He₂³⁺ along a magnetic field of 4.7e7 T

Nuclei of charges 2 and 2 are fixed on the z axis at −0.35 and 0.35, at distances r₁ and r₂ from the electron. In atomic units the nonrelativistic electron has H = ½(p + A)² − 100 − 2/r₁ − 2/r₂, with A = 100(−y, x, 0), so B = 200, and the lowest Landau level is at 0. In the 3D continuum, enclose E, the second level with L_z = −3.

Bounds, including those on constants and percentages, are rounded outwards (lower ones down, upper ones up), as are the least and greatest depths. Gaps and percentages come from the printed numbers.

The Landau level n costs 200n. Let Vₙ(z) be the attraction's element between levels 0 and n. A unit charge at the origin has V₀ = 10·[(15 − 18ζ² + 12ζ⁴ − 8ζ⁶)g + 30ζ − 16ζ³ + 8ζ⁵]/48, with ζ = 10·|z| and g = √π exp(ζ²) erfc ζ. That peaks at (5/16)√(100π) ≤ 5.54, where (Vₙ/V₀)² = 1/16, 9/640 and 5/1024 for n = 1, 2, 3, and falls as 1/|z| − 0.02/|z|³. On n ≥ 1, a computed matrix norm gives 1/r ≤ 0.43n√B, so the attraction uses at most 4·0.43/√200 ≤ 0.13 of those levels' cost. Completing the square on them puts E between the second levels of the 1D wells V₀ (of all the nuclei) and
  W = V₀ + Y/0.87,  Y = Σ Vₙχₙ over all n ≥ 1.
Freezing z gives χₙ = Vₙ/(200n), and Schur's test allows the smoothed χₙ = (200n + ½p_z²)⁻¹Vₙ. The table's Y is summed from unrounded Vₙ.
z | axial attraction | V₀ | V₁ | V₂ | frozen Y | smoothed Y
0 | 11.4 | 9.98 | 0.575 | 0.072 | 0.0017 | 0.0019
0.35 | ∞ | 13.8 | 2.82 | 1.3 | 0.046 | 0.039
0.4 | 42.7 | 13.2 | 2.46 | 1.1 | 0.034 | 0.031
0.45 | 22.5 | 11.9 | 1.80 | 0.64 | 0.017 | 0.017
0.55 | 12.2 | 9.40 | 0.849 | 0.19 | 0.0037 | 0.0042
0.75 | 6.82 | 6.28 | 0.226 | 0.022 | 2.6e-4 | 2.9e-4
1.35 | 3.18 | 3.13 | 0.0226 | 4.4e-4 | 2.5e-6 | 2.6e-6
4.35 | 0.926 | 0.925 | 5.03e-4 | 6.6e-7 | 1.3e-9 | 1.3e-9

The nodes of u″ = −q²u, q² = 2(depth + ε), count the levels below ε. Take ε = −7.17 with the frozen W's greatest depth in each step, and ε = −5.69 with V₀'s least. Start from u(0) = 0, by symmetry, and carry q and u′/u unrounded.
z | greatest | q | final u′/u | least | q | final u′/u
0 to 0.21 | 12 | 3.11 | 4.07 | 9.97 | 2.93 | 4.15
0.21 to 0.29 | 13.5 | 3.56 | 2.27 | 11.8 | 3.50 | 2.34
0.29 to 0.39 | 13.9 | 3.67 | 0.693 | 13.3 | 3.90 | 0.594
0.39 to 0.44 | 13.5 | 3.56 | 0.0510 | 12.1 | 3.58 | −0.0528
0.44 to 0.49 | 12.3 | 3.20 | −0.465 | 10.8 | 3.20 | −0.570
0.49 to 0.55 | 10.9 | 2.73 | −0.943 | 9.38 | 2.72 | −1.05
0.55 to 0.61 | 9.41 | 2.12 | −1.29 | 8.2 | 2.24 | −1.45
0.61 to 0.69 | 8.23 | 1.46 | −1.63 | 6.98 | 1.61 | −1.87
0.69 to 0.8 | 7.01 | 0.566i | −1.94 | 5.77 | 0.400 | −2.38
0.8 to 1 | 5.79 | 1.66i | −2.24 | 4.4 | 1.61i | −3.49
Beyond 1 the depths 4.42 and 0 add a node if u′/u < −2.35 and −3.37. With 0 and 1 nodes in z > 0, −7.17 ≤ E ≤ −5.69.

With fine steps, and χ₁ to χ_N smoothed and used in the trial f(z)(|0⟩ + Σχₙ|n⟩):
N | lower | upper | gap/binding | seconds
0 | −6.527 | −6.511 | 0.25% | 0.5
1 | −6.5261 | −6.5221 | 0.061% | 0.4
3 | −6.5261 | −6.5232 | 0.044% | 0.5
10 | −6.5260 | −6.5232 | 0.043% | 0.4
40 | −6.5260 | −6.5232 | 0.043% | 0.4
Relative gaps use the electron's binding energy at the best upper bound, 6.5232, or about 178 eV. The adiabatic approximation, which keeps V₀ alone, has its level between −6.5121 and −6.5117. So the fine steps account for a gap of at most 0.0062%, and that approximation misses between 0.17% and 0.22% of the binding.

The adiabatic state has ⟨V₀⟩ ≈ 9.70 and √⟨z²⟩ ≈ 0.607 (uncertified), and rms distance from the axis √(8/200) ≈ 0.200.

At spacing R the nuclei repel with 4/R:
R | E from | to | total from | to
0.175 | −5.087 | −5.084 | 17.770 | 17.774
0.35 | −5.537 | −5.534 | 5.891 | 5.895
0.525 | −6.075 | −6.072 | 1.544 | 1.548
0.7 | −6.526 | −6.523 | −0.812 | −0.808
1.05 | −6.991 | −6.987 | −3.182 | −3.177
1.4 | −7.065 | −7.061 | −4.208 | −4.203
2.8 | −6.667 | −6.664 | −5.239 | −5.235
These points don't bracket a minimum. A lone He⁺ with L_z = −3 has its lowest level between −5.949 and −5.947, below every total here.